Frustrating spins 1/2 on a polyhedron of 8 triangles and 6 quadrilaterals

All 12 sites have spin s = 1/2. H = Σ J Sᵢ·Sⱼ over 24 bonds:
J = 1 on the path 5–6–…–11, 1–2, 1–6, 1–10, 2–3, 2–4, 2–11, 2–12, 3–6, 4–6, 4–8, 5–8, 7–10, 8–12, 10–12
J = x on 3–4, 4–5, 9–12, 11–12
As x rises from 0, bound the first point x* at which the ground state's total spin changes.

Bounds are rounded outwards (lower ones down, upper ones up), and the intercepts and slopes of the states' lines are rounded up. Percentages come from the printed bounds.

Write H = A + xB. For x ≤ 0, Lieb–Mattis applies to the sublattices {1,3,4,5,7,9,11,12} and {2,6,8,10}, of spins 8×1/2 = 4 and 4×1/2 = 2, so S = 2. Let E be the lowest energy with S = 2, and F that of the other 6 sectors. Certified diagonalization (0.1 s) gives, at x = 0:
S | multiplets | energy ≥ | slope ⟨B⟩ ≤
0 | 132 | −5.245 | 0.273
1 | 297 | −5.981 | 0.468
2 | 275 | −6.821 | 0.964
3 | 154 | −4.792 | 0.961
4 | 54 | −2.125 | 0.958
5 | 11 | 1.177 | 0.973
The one sector left out has energy ≥ 4.999.

Split B into solvable pieces, with S(…) summing spins:
  S₄·S(3,5) ≥ −(1/2)×(1 + 1) = −1; likewise S₁₂·S(9,11)
So B ≥ −2×1 = −2. By Weyl, F ≥ −5.981 − 2x while E's state at x = 0 gives E ≤ −6.82 + 0.964x, so x* ≥ 0.839/2.964 ≥ 0.283.

E and F are concave, so they lie above their chords and below their states' lines ⟨A⟩ + x⟨B⟩. The spin holds while one of E's lines is under F's chords, and has changed once one of F's lines is under E's chords. A coarse scan first finds the spin changed at x = 1, so start there.
x = 1: E ≥ −5.875 with line −6.785 + 0.911x, and F ≥ −6.052 (S = 0) with line −4.17 − 1.881x.
  −6.785 + 0.911x minus F's chord is −0.804 at 0 and 0.178 at 1, so x* ≥ 1×0.804/0.982 ≥ 0.81.
  −4.17 − 1.881x minus E's chord is 2.651 at 0 and −0.176 at 1, so x* ≤ 1×2.651/2.827 ≤ 0.94.
x = 0.9: E ≥ −5.967 with line −6.797 + 0.924x, and F ≥ −5.982 (S = 1) with line −5.597 − 0.426x.
  −6.797 + 0.924x minus F's chord is −0.816 at 0 and 0.0166 at 0.9, so x* ≥ 0.9×0.816/0.8326 ≥ 0.8820.
  −5.597 − 0.426x minus E's chord is 1.224 at 0 and −0.0134 at 0.9, so x* ≤ 0.9×1.224/1.2374 ≤ 0.8903.
x = 0.885: E ≥ −5.9804 with line −6.7992 + 0.9254x, and F ≥ −5.9751 (S = 1) with line −5.6013 − 0.4222x.
  [0, 0.885] is safe: at worst, at 0.885, −5.980 < −5.976.
  −6.7992 + 0.9254x minus F's chord is −0.005121 at 0.885 and 0.01566 at 0.9, so x* ≥ 0.885 + 0.015×0.005121/0.020781 ≥ 0.8886.
  −5.6013 − 0.4222x minus E's chord is 0.005453 at 0.885 and −0.01428 at 0.9, so x* ≤ 0.885 + 0.015×0.005453/0.019733 ≤ 0.8892.

So 0.8886 ≤ x* ≤ 0.8892. The width is 0.068% of the lower end, and Weyl's bound reached 32% of that end. To first order in x, S = 1 would cross at (−5.981 + 6.821)/(0.964 − 0.468) ≈ 1.69. Classical spins start to cant near 0.840. Further diagonalization finds a ground state with S = 1 at x = 0.891; S = 0 at x = 1, 1.5, 2, 3, 5 and 10.